Closing an energy window from both sides: 8 electrons in 8 orbitals of the molecule C₂H₅FO (SMILES OCCF) with its C3–F bond stretched to 1.55 Å

The molecule C₂H₅FO (SMILES OCCF, with its heavy atoms numbered from the left), with its C3–F bond stretched from 1.38 to 1.55 Å. Bond lengths in Å: O–C2 1.40; C2–C3 1.53; C3–H9 1.09. We keep 8 electrons in 8 localized RHF/6-31G* orbitals, and freeze the other 26. Filled in the mean field: 1 = σ(O–C2), 2 = σ(C2–C3), 3 = σ(C3–H9), 4 = σ(C3–F). Empty: 5 = σ*(C3–F), 6 = σ*(C2–C3), 7 = σ*(O–C2), 8 = σ*(C3–H9).

H = Σ h_pq E_pq + ½ Σ (pq|rs)(E_pq E_rs − δ_qr E_ps), where E_pq = a_p†a_q + b_p†b_q, and a and b annihilate up and down electrons. Our bounds are for this finite model, defined by these rounded integrals, with h_pq = h_qp, (pq|rs) = (qp|rs) = (rs|pq) and all others zero. Repulsion integrals under 15 were replaced by their mean field. All energies are in millihartree.
h11 = −3393, h22 = −3782, h33 = −3369, h44 = −3582, h55 = −2971, h66 = −2837, h77 = −2399, h88 = −2486, h12 = −93, h13 = 35, h14 = −6, h16 = −49, h17 = 168, h18 = −22, h23 = −130, h24 = −98, h25 = −69, h26 = 155, h27 = 67, h28 = −54, h34 = −99, h35 = −75, h36 = 95, h37 = −9, h38 = −384, h45 = −227, h46 = 31, h48 = −45, h56 = 19, h57 = 26, h58 = −16, h67 = 46, h68 = −29, h78 = −48
(11|11) = 825, (11|22) = 385, (11|33) = 209, (11|44) = 216, (11|55) = 238, (11|66) = 402, (11|77) = 696, (11|88) = 214, (22|22) = 722, (22|33) = 409, (22|44) = 357, (22|55) = 448, (22|66) = 636, (22|77) = 430, (22|88) = 412, (33|33) = 708, (33|44) = 359, (33|55) = 451, (33|66) = 405, (33|77) = 232, (33|88) = 643, (44|44) = 839, (44|55) = 635, (44|66) = 354, (44|77) = 224, (44|88) = 362, (55|55) = 623, (55|66) = 441, (55|77) = 253, (55|88) = 451, (66|66) = 614, (66|77) = 449, (66|88) = 407, (77|77) = 667, (77|88) = 233, (88|88) = 637
(17|17) = 177, (23|23) = 15, (25|25) = 25, (26|26) = 152, (27|27) = 20, (28|28) = 19, (35|35) = 29, (36|36) = 19, (38|38) = 158, (45|45) = 175, (56|56) = 27, (58|58) = 27, (67|67) = 27, (68|68) = 20
(11|17) = 93, (11|18) = 22, (11|26) = 88, (11|27) = −34, (11|36) = −16, (11|37) = 20, (11|38) = 30, (11|45) = 22, (11|67) = −22, (22|16) = 25, (22|17) = −82, (22|36) = −32, (22|38) = 96, (22|45) = 83, (22|46) = −23, (22|58) = −24, (33|17) = −30, (33|23) = 21, (33|26) = −93, (33|28) = 27, (33|37) = −31, (33|45) = 83, (33|48) = 22, (33|56) = 24, (44|17) = −19, (44|24) = 18, (44|25) = 34, (44|26) = −72, (44|34) = 19, (44|35) = 38, (44|38) = 73, (44|45) = −149, (44|46) = 15, (44|56) = −34, (44|58) = 29, (44|68) = 18, (55|16) = 16, (55|17) = −28, (55|25) = 18, (55|26) = −107, (55|35) = 20, (55|37) = −15, (55|38) = 110, (55|68) = 16, (66|16) = 18, (66|17) = −85, (66|36) = −24, (66|38) = 96, (66|45) = 80, (66|46) = −19, (66|58) = −17, (77|17) = 23, (77|18) = 16, (77|26) = 106, (77|27) = −20, (77|36) = −19, (77|37) = 19, (77|38) = 32, (77|45) = 27, (77|46) = −16, (88|17) = −28, (88|26) = −98, (88|28) = 19, (88|37) = −27, (88|45) = 83, (88|48) = 19, (88|56) = 17
(16|67) = −15, (17|26) = −35, (23|28) = 15, (25|56) = −24, (26|38) = −41, (26|45) = −33, (27|67) = 21, (28|68) = −17, (35|58) = 24, (36|68) = 16, (38|45) = 34, (45|46) = −17

We want a narrow window on the energy E of the lowest singlet. Is the lower bound or the trial state more at fault? The variational 2-RDM (two-electron reduced density matrix) lower bound, or bootstrap, is a semidefinite program. Its unknowns are the one- and two-body moments (expectation values), and it minimizes ⟨H⟩ under conditions that the true state meets. The moments that it finds, the minimizer, need not be those of any state. They can be taken real, and averaged over spin rotations. We start with the sum rules ⟨N⟩ = 8, ⟨E_pq N⟩ = 8⟨E_pq⟩ and ⟨S²⟩ = 0, and with ⟨O†O⟩ ≥ 0 for every O that removes two electrons (the P condition), adds two (Q) or moves one (G). At each step we try further conditions, going on to larger ones, up to a limit, if none gains much. We shortlist them by their results, and from that list keep the cheapest that gains at least half as much as the best. We then try some larger trial states, and take the smallest that would gain more than that condition did. As if full CI were out of reach, we allow at most 1499 coefficients.

For orbital 1, say, α1 = a1†a1, β1 = b1†b1, α1′ = 1 − α1, n1 = E11, m1 = 2 − n1, S1 is its spin, and z1, s1 and d1 project on zero, single and double occupation. A configuration lists the number of electrons in each orbital. The upper bound comes from a cheap configuration-interaction (CI) trial state, here CI in the configurations 22220000, 22202000, 02220020, 22020002, 20220200 and 21120101, at −17508.265. Its main configurations, with their weights rounded down, are 22220000 96.9%, 22202000 0.93%, 22020002 0.72%, 02220020 0.65%, 20220200 0.61%, 21120101 0.10%. We start from the minimizer's likeliest configuration, and add others, now and later, in order of their gains in perturbation theory. Numbers are computed in floating point unless they are called proved. Proved bounds are rounded outwards. Unproved energies and gains can be off by 1 in their last digit, as we round them so that they add up. Working uses the printed numbers, an expectation value given without working uses the unrounded moments, and a 0 may be a small number rounded.

Step 1. P, Q and G give −17520.936, which leaves a gap of 12.671. We show a few of the moments, rounded, in units of 10⁻⁵. We mostly pick ones that differ a lot from the trial state's, or that a test below depends on.
moment | meaning | trial state | minimizer
z2 | σ(C2–C3) empty | 615 | 816
m3n7 | holes in σ(C3–H9) times electrons in σ*(O–C2) | 0 | 2473
m3n8 | holes in σ(C3–H9) times electrons in σ*(C3–H9) | 3020 | 3725
n7n8 | electrons in σ*(O–C2) times electrons in σ*(C3–H9) | 0 | 2432
S2·S6 | spin correlation of σ(C2–C3) and σ*(C2–C3) | −78 | −151
E54² | a pair from σ(C3–F) to σ*(C3–F) | −19083 | −21525
E86² | a pair from σ*(C2–C3) to σ*(C3–H9) | 0 | 669
Against the trial state, the minimizer changes the terms of H that move no electrons by +18.96. Among the others, it saves most on moving a pair from σ(C3–F) to σ*(C3–F) (−4.27), then two electrons from σ(C3–H9) and σ(C3–F) to σ*(C3–F) and σ*(C3–H9) (−4.13), then two electrons from σ(O–C2) and σ(C2–C3) to σ*(C2–C3) and σ*(O–C2) (−4.08).
With K = n5 + n6 + n7 + n8 electrons excited, ⟨K(K − 1)⟩/⟨K⟩ would be 1 for double excitations alone. It is 1.00 in the trial state and 3.02 in the minimizer, whose excitations come in larger bunches.

Erdahl's T1 condition is ⟨O†O + OO†⟩ ≥ 0 for any sum O of products of three annihilators. The three-body terms cancel. T2 is like T1, but for products of a creator followed by two annihilators. The negative eigenvalues of the whole T1 matrix, over spin orbitals, add up to −26312 in those units, with most weight on products of the orbitals 256 (4%), 348 (4%), 147 (4%) and 157 (3%). Those of T2 add up to −127270, led by 8†37 (2%), 3†18 (2%), 1†37 (2%) and 7†18 (2%).

To find the numbered tests, we scan thousands of simple inequalities at the minimizer, and pick a few that it breaks, favouring short ones with a large estimated gain.

(1) This tests the amplitude for moving a pair from σ*(C2–C3) to σ*(C3–H9) with the T1 operators u = a3a8b8 and v = a3a6b6, writing (u,v) for ⟨u†v + vu†⟩.
(u,u) = ⟨α3α8β8 + α3′α8′β8′⟩ = ⟨α3′ − α3′α8 − α3′β8 + α8β8⟩ = 1006 − 965 − 898 + 871 = 14
(v,v) = ⟨α3α6β6 + α3′α6′β6′⟩ = ⟨α3′ − α3′α6 − α3′β6 + α6β6⟩ = 1006 − 207 − 201 + 726 = 1324
(u,v) = ⟨a8†b8†b6a6⟩ = 334
For O = 5u − v, (O,O) = 25(14) + 1324 − 10(334) = −1666, which is impossible. The trial state gives 1344.

(2) X = β2′ + α6 − α2′ takes integer values, so X(X − 1) ≥ 0.
⟨½X(X − 1)⟩ = ⟨α2′ − α2′β2′ − α2′α6 + β2′α6⟩ = 907 − 816 − 863 + 762 = −10, which is impossible. The trial state gives 0.

T2′ extends T2 by letting each of its two squares add its own single annihilators, on any of the same orbitals, to O. Braces limit O to some orbitals. Three sets in braces give the orbitals for each of O's three factors. We can ask that a few orbitals have a positive reduced density matrix, with only the electron numbers and spins that the other orbitals can complete. Its higher moments are new unknowns, shared with any other condition on those orbitals.
A condition's cost is its number of Lagrange multipliers: one for an equation or inequality, and r(r + 1)/2 for each spin block with r rows, which makes 6304 for P, Q and G. Its least eigenvalue is that of its matrix at the current minimizer, in the moments' units, with a row for each distinct product of operators. Its gain is the rise in the bound when we add it and solve again. A density matrix has a row for each allowed state. Higher moments are chosen to make the least eigenvalue as large as possible, even where kept conditions share them.
To search for good orbitals for a type of condition, we estimate the gains of many choices, solve with up to three of the most promising, and list the best. Other candidates may just take the orbitals of a numbered test. In all we solve with 11 conditions, and list 7.
condition | cost | least eigenvalue | gain
density matrix of {2,6} | 15 | −2.7 | 0.015
(2) for every choice of orbitals | 56 | – | 0.016
density matrix of {3,6,8} | 105 | −10 | 0.204
T2′ on {2,3,8} | 606 | −101 | 0.259
density matrix of {2,3,6,8} | 945 | −4.9 | 0.731
T2′ on {3,7,8}†{3,4}{4,5,8} | 1066 | −167 | 0.309
T1 on {2,4}{3,4,5}{1,3,5,6,8} | 1318 | −229 | 0.799
We keep the density matrix of {2,3,6,8}, and the gap falls to 11.940.

We can also lower the upper bound. The trial state has 7 coefficients, one for each spin-adapted configuration, and we try some with more.
trial state | coefficients | fall in energy
the same CI with 11220110, 22111001, 21211100, 22201100, 22211000, 22022000, 20222000 and 22002002 added | 18 | 5.928
CI with a fixed number of electrons in each group of orbitals (2 in {1,7}, 2 in {2,6}, 2 in {3,8}, 2 in {4,5}) | 150 | 6.397
multireference CISD (up to two electrons moved from 22220000 or 22202000) | 261 | 7.907
CISDT (up to three electrons moved from 22220000) | 569 | 7.020
We move to the same CI with 11220110, 22111001, 21211100, 22201100, 22211000, 22022000, 20222000 and 22002002 added, at −17514.193, and the gap falls to 6.012.

Step 2.
moment | meaning | trial state | minimizer
d7 | σ*(O–C2) doubly occupied | 636 | 788
m1m3 | holes in σ(O–C2) times holes in σ(C3–H9) | 0 | 2245
m3n7 | holes in σ(C3–H9) times electrons in σ*(O–C2) | 0 | 2284
m4n7 | holes in σ(C3–F) times electrons in σ*(O–C2) | 0 | 1348
E54² | a pair from σ(C3–F) to σ*(C3–F) | −19584 | −21570
⟨K(K − 1)⟩/⟨K⟩ is 2.82, against 1.00 in the trial state.

The negative eigenvalues of T1 add up to −23065, led by 168 (5%), 256 (5%), 157 (4%) and 147 (4%). Those of T2 add up to −107749, led by 8†37 (2%), 3†18 (2%), 5†45 (2%) and 1†37 (1%).

(3) The spin of σ*(C2–C3) can couple to σ*(O–C2) only while that holds one electron, and S6·S7 is −¾ in a singlet and ¼ in a triplet. So S6·S7 ≤ ¼ s7.
⟨¼ s7 − S6·S7⟩ = ¼(64) − 47 = −31, which is impossible. The trial state gives 16.1.

(4) This tests the amplitude for moving an electron from σ(O–C2) to σ*(C2–C3) with the T1 operators u = a1b4a7 and v = b4a6a7.
(u,u) = ⟨α1β4α7 + α1′β4′α7′⟩ = ⟨α7 + α1′β4′ − α1′α7 − β4′α7⟩ = 820 + 329 − 796 − 344 = 9
(v,v) = ⟨β4α6α7 + β4′α6′α7′⟩ = ⟨β4′ − β4′α6 − β4′α7 + α6α7⟩ = 1377 − 317 − 344 + 331 = 1047
(u,v) = ⟨a6†a1β4′ − a6†a1α7⟩ = −365 − 0 = −365
For O = 4u + v, (O,O) = 16(9) + 1047 + 8(−365) = −1729, which is impossible. The trial state gives 1085.

Doublet or quartet limits O to that spin.
We solve with 13 conditions, and list 9.
condition | cost | least eigenvalue | gain
(4) with any coefficients | 3 | −106 | 0.072
density matrix of {6,7} | 15 | −16 | 0.008
(3) for every choice of orbitals | 56 | – | 0.010
T1 on {1,4,6,7} | 220 | −136 | 0.134
T2 on {4,5,6} | 423 | −132 | 0.091
quartet T2 on {1,2,4,5,6} | 1275 | −259 | 0.716
T1 on {3,5,6}{4,5,6}{2,3,4,5,8} | 1312 | −192 | 0.549
T1 on {2,4}{3,4,5}{1,3,5,6,8} | 1318 | −209 | 0.604
T2′ on {1,2,4,6}†{2,6}{1,2,4} | 1588 | −355 | 0.438
We keep quartet T2 on {1,2,4,5,6}, and the gap falls to 5.296.

trial state | coefficients | fall in energy
CI with no singly occupied orbital (DOCI) | 70 | −5.741
CI with a fixed number of electrons in each group of orbitals (2 in {1,7}, 2 in {2,6}, 2 in {3,8}, 2 in {4,5}) | 150 | 0.469
CISD (up to two electrons moved from 22220000) | 153 | 0.951
CI with at most two singly occupied orbitals | 630 | −3.620
We move to CISD (up to two electrons moved from 22220000), at −17515.144, and the gap falls to 4.345.

Step 3. The unit is now 10⁻⁴.
moment | meaning | trial state | minimizer
m1m3 | holes in σ(O–C2) times holes in σ(C3–H9) | 0 | 219
m1n5 | holes in σ(O–C2) times electrons in σ*(C3–F) | 0 | 105
m3n7 | holes in σ(C3–H9) times electrons in σ*(O–C2) | 0 | 228
E54² | a pair from σ(C3–F) to σ*(C3–F) | −1961 | −2138
E73n5 | an electron from σ(C3–H9) to σ*(O–C2), times electrons in σ*(C3–F) | 0 | 165
Against the trial state, the minimizer changes the terms of H that move no electrons by +10.70. Among the others, it saves most on moving a pair from σ(C3–F) to σ*(C3–F) (−3.11), then a pair from σ(C3–H9) to σ*(C3–H9) (−2.05), then a pair from σ(O–C2) to σ*(O–C2) (−2.01).
⟨K(K − 1)⟩/⟨K⟩ is 2.35, against 0.99 in the trial state.

The negative eigenvalues of T1 add up to −1442, led by 157 (6%), 348 (6%), 337 (5%) and 358 (4%). Those of T2 add up to −6803, led by 8†37 (3%), 3†18 (3%), 1†37 (2%) and 5†38 (2%).

(5) This tests the amplitude for moving an electron from σ(C3–H9) to σ*(O–C2) with the T1 operators u = a1a5a7 and v = a1a3a5.
(u,u) = ⟨α1α5α7 + α1′α5′α7′⟩ = ⟨α1′ − α1′α5 − α1′α7 + α5α7⟩ = 79 − 26 − 78 + 27 = 2
(v,v) = ⟨α1α3α5 + α1′α3′α5′⟩ = ⟨α5 + α1′α3′ − α1′α5 − α3′α5⟩ = 140 + 56 − 26 − 38 = 132
(u,v) = ⟨a7†a3α1′ − a7†a3α5⟩ = 1 − 41 = −40
For O = 4u + v, (O,O) = 16(2) + 132 + 8(−40) = −156, which is impossible. The trial state gives 114. Mixing in 156/270 ≈ 58% of the trial state would repair it, so alone it can close at most that much of the gap.

We solve with 11 conditions, and list 7.
condition | cost | least eigenvalue | gain
(5) alone | 1 | – | 0.042
(5) with any coefficients | 3 | −9.9 | 0.046
T2 on {3,4,8} | 423 | −13 | 0.145
T2′ on {3,5,7}†{3,4}{5,8} | 673 | −13 | 0.146
T1 on {3,4,8}{2,3,5,8}{2,4,5,8} | 796 | −20 | 0.556
quartet T2 on {3,4,5,7,8} | 1275 | −28 | 0.605
T1 on {2,4}{3,4,5}{1,3,5,6,8} | 1318 | −14 | 0.264
We keep T1 on {3,4,8}{2,3,5,8}{2,4,5,8}, and the gap falls to 3.789.

trial state | coefficients | fall in energy
the same CI with 22002002, 02202020 and 20202200 added | 156 | 0.824
the same CI with 22002002, 02202020, 20202200, 20020202, 02020022, 00220220, 21102101 and 21011102 added | 163 | 1.555
multireference CISD (up to two electrons moved from 22220000, 22202000 or 22020002) | 366 | 1.549
CISDTQ (up to four electrons moved from 22220000) | 1195 | 1.949
We move to the same CI with 22002002, 02202020 and 20202200 added, at −17515.968, and the gap falls to 2.965.

Step 4.
moment | meaning | trial state | minimizer
m1m3 | holes in σ(O–C2) times holes in σ(C3–H9) | 0 | 221
m1n5 | holes in σ(O–C2) times electrons in σ*(C3–F) | 3 | 74
m3n7 | holes in σ(C3–H9) times electrons in σ*(O–C2) | 0 | 225
E83² | a pair from σ(C3–H9) to σ*(C3–H9) | −1704 | −1802
E73n5 | an electron from σ(C3–H9) to σ*(O–C2), times electrons in σ*(C3–F) | 0 | 147
⟨K(K − 1)⟩/⟨K⟩ is 2.10, against 1.02 in the trial state.

The negative eigenvalues of T1 add up to −999, led by 337 (7%), 157 (6%), 348 (5%) and 188 (4%). Those of T2 add up to −4934, led by 3†18 (4%), 8†37 (4%), 1†37 (3%) and 7†17 (2%).

(6) This tests the amplitude for moving an electron from σ(C3–H9) to σ*(O–C2) with the T1 operators u = a1b5a7 and v = a1a3b5.
(u,u) = ⟨α1β5α7 + α1′β5′α7′⟩ = ⟨α1′ − α1′β5 − α1′α7 + β5α7⟩ = 78 − 19 − 78 + 20 = 1
(v,v) = ⟨α1α3β5 + α1′α3′β5′⟩ = ⟨β5 + α1′α3′ − α1′β5 − α3′β5⟩ = 136 + 57 − 19 − 19 = 155
(u,v) = ⟨a7†a3α1′ − a7†a3β5⟩ = 1 − 37 = −36
For O = 6u + v, (O,O) = 36(1) + 155 + 12(−36) = −241, which is impossible. The trial state gives 126.

We solve with 13 conditions, and list 7.
condition | cost | least eigenvalue | gain
T1 on {1,3,5,7} | 220 | −11 | 0.089
quartet T2 on {3,4,5,7,8} | 1275 | −25 | 0.206
T2 on {1,3,5,7} | 2380 | −61 | 0.210
T2′ on {1,3,4,7,8}†{1,3}{1,3,7,8} | 2810 | −65 | 0.218
T2′ on {3,5,7,8} | 2928 | −55 | 0.253
T1 on {1,2,3,4,5,6,7} | 6958 | −19 | 0.592
T2′ on {1,3,4,7,8}†{3,7,8}{1,3,4,8} | 7140 | −100 | 0.302
We keep T1 on {1,2,3,4,5,6,7}, and the gap falls to 2.373.

trial state | coefficients | fall in energy
the same CI with 20020202, 02020022, 00220220, 21102101, 21011102, 20111201, 22102001 and 21202100 added | 167 | 0.838
multireference CISD (up to two electrons moved from 22220000 or 22202000) | 261 | 0.204
multireference CISD (up to two electrons moved from 22220000, 22202000 or 22020002) | 366 | 0.725
CISDTQ (up to four electrons moved from 22220000) | 1195 | 1.125
We move to the same CI with 20020202, 02020022, 00220220, 21102101, 21011102, 20111201, 22102001 and 21202100 added, at −17516.806, and the gap falls to 1.535.

Step 5.
moment | meaning | trial state | minimizer
m1m3 | holes in σ(O–C2) times holes in σ(C3–H9) | 2 | 153
m1n7 | holes in σ(O–C2) times electrons in σ*(O–C2) | 284 | 297
m1n8 | holes in σ(O–C2) times electrons in σ*(C3–H9) | 2 | 139
m3n7 | holes in σ(C3–H9) times electrons in σ*(O–C2) | 2 | 159
E54² | a pair from σ(C3–F) to σ*(C3–F) | −2055 | −2097
Against the trial state, the minimizer changes the terms of H that move no electrons by +3.96. Among the others, it saves most on moving a pair from σ(C3–F) to σ*(C3–F) (−0.73), then a pair from σ(O–C2) to σ*(O–C2) (−0.60), then a pair from σ(C3–H9) to σ*(C3–H9) (−0.52).
⟨K(K − 1)⟩/⟨K⟩ is 1.71, against 1.04 in the trial state.

The negative eigenvalues of T1 add up to −321, led by 458 (7%), 178 (7%), 268 (6%) and 157 (6%). Those of T2 add up to −1581, led by 7†17 (4%), 8†38 (4%), 3†38 (3%) and 1†17 (3%).

(7) This tests the amplitude for moving an electron from σ*(C3–F) to σ*(C3–H9) with the T1 operators u = a1b5a7, v = a1b6a7 and w = a1a7b8.
(u,u) = ⟨α1β5α7 + α1′β5′α7′⟩ = ⟨α1′ − α1′β5 − α1′α7 + β5α7⟩ = 77 − 10 − 76 + 12 = 3
(v,v) = ⟨α1β6α7 + α1′β6′α7′⟩ = ⟨α1′ − α1′β6 − α1′α7 + β6α7⟩ = 77 − 9 − 76 + 9 = 1
(w,w) = ⟨α1α7β8 + α1′α7′β8′⟩ = ⟨α1′ − α1′α7 − α1′β8 + α7β8⟩ = 77 − 76 − 34 + 35 = 2
(u,v) = ⟨−b6†b5α1′ + b6†b5α7⟩ = −(−3) + (−2) = 1
(u,w) = ⟨b8†b5α1′ − b8†b5α7⟩ = 1 − (−4) = 5
(v,w) = ⟨b8†b6α1′ − b8†b6α7⟩ = −2 − 1 = −3
For O = u − v − w, (O,O) = 3 + 1 + 2 − 2(1) − 2(5) + 2(−3) = −12, which is impossible. The trial state gives 0.6.

We solve with 14 conditions, and list 9. From a long list like this one we also drop some at random, but never the best of all.
condition | cost | least eigenvalue | gain
(7) alone | 1 | – | 0.034
T1 on {1}{7}{5,6,8} | 27 | −5.0 | 0.047
density matrix of {3,5,7,8} | 945 | −0.54 | 0.156
density matrices of {1,5,7,8} and {3,5,7,8} | 1890 | −0.87 | 0.227
quartet T2 on {2,3,4,5,6,8} | 4095 | −5.0 | 0.110
T2′ on {1,3,4,7,8}†{3,7,8}{1,3,4,8} | 7140 | −44 | 0.144
T2 on {2,4,5,6,8} | 9150 | −5.7 | 0.065
all of T1 | 15792 | −11 | 0.377
T2 on {1,3,4,5,7,8}†{3,5,7,8}{1,3,4,5,7,8} | 22098 | −32 | 0.216
We keep the density matrices of {1,5,7,8} and {3,5,7,8}, and the gap falls to 1.308.

trial state | coefficients | fall in energy
the same CI with 01120121, 11202110 and 02111021 added | 173 | 0.076
the same CI with 01120121, 11202110, 02111021, 11020112, 01211120, 20211200, 12202100 and 22011002 added | 180 | 0.145
CISDTQ (up to four electrons moved from 22220000) | 1195 | 0.287
We move to CISDTQ (up to four electrons moved from 22220000), at −17517.093, and the gap falls to 1.021.

We stop here, as the program now has too many unknowns.

These five additions cost 11864. Leaving out each addition in turn would lose 0.100, 0.047, 0.193, 0.398 and 0.227. For comparison, with the last trial state, P, Q and G would leave 0.911 with all of T1 at a cost of 15792, or 0.062 with all of T2′ at a cost of 164856.

For the conditions that we kept, the Lagrange multipliers write H as a constant plus terms with nonnegative expectation values (a sum-of-squares certificate, too long to print). Rounding them and the trial state, checking in exact arithmetic and rounding the result outwards proves −17518.115 ≤ E ≤ −17517.092.
Evaluating the certificate in the trial state shows where the remaining gap is, rounded so as to add up: 0.020 in P, 0.068 in Q, 0.405 in G, 0.043 in the density matrix of {2,3,6,8}, 0.104 in quartet T2 on {1,2,4,5,6}, 0.072 in T1 on {3,4,8}{2,3,5,8}{2,4,5,8}, 0.219 in T1 on {1,2,3,4,5,6,7} and 0.090 in the density matrices of {1,5,7,8} and {3,5,7,8}. Full CI, which is affordable here, gives −17517.114, so 0.021 of the gap is the trial state's own error.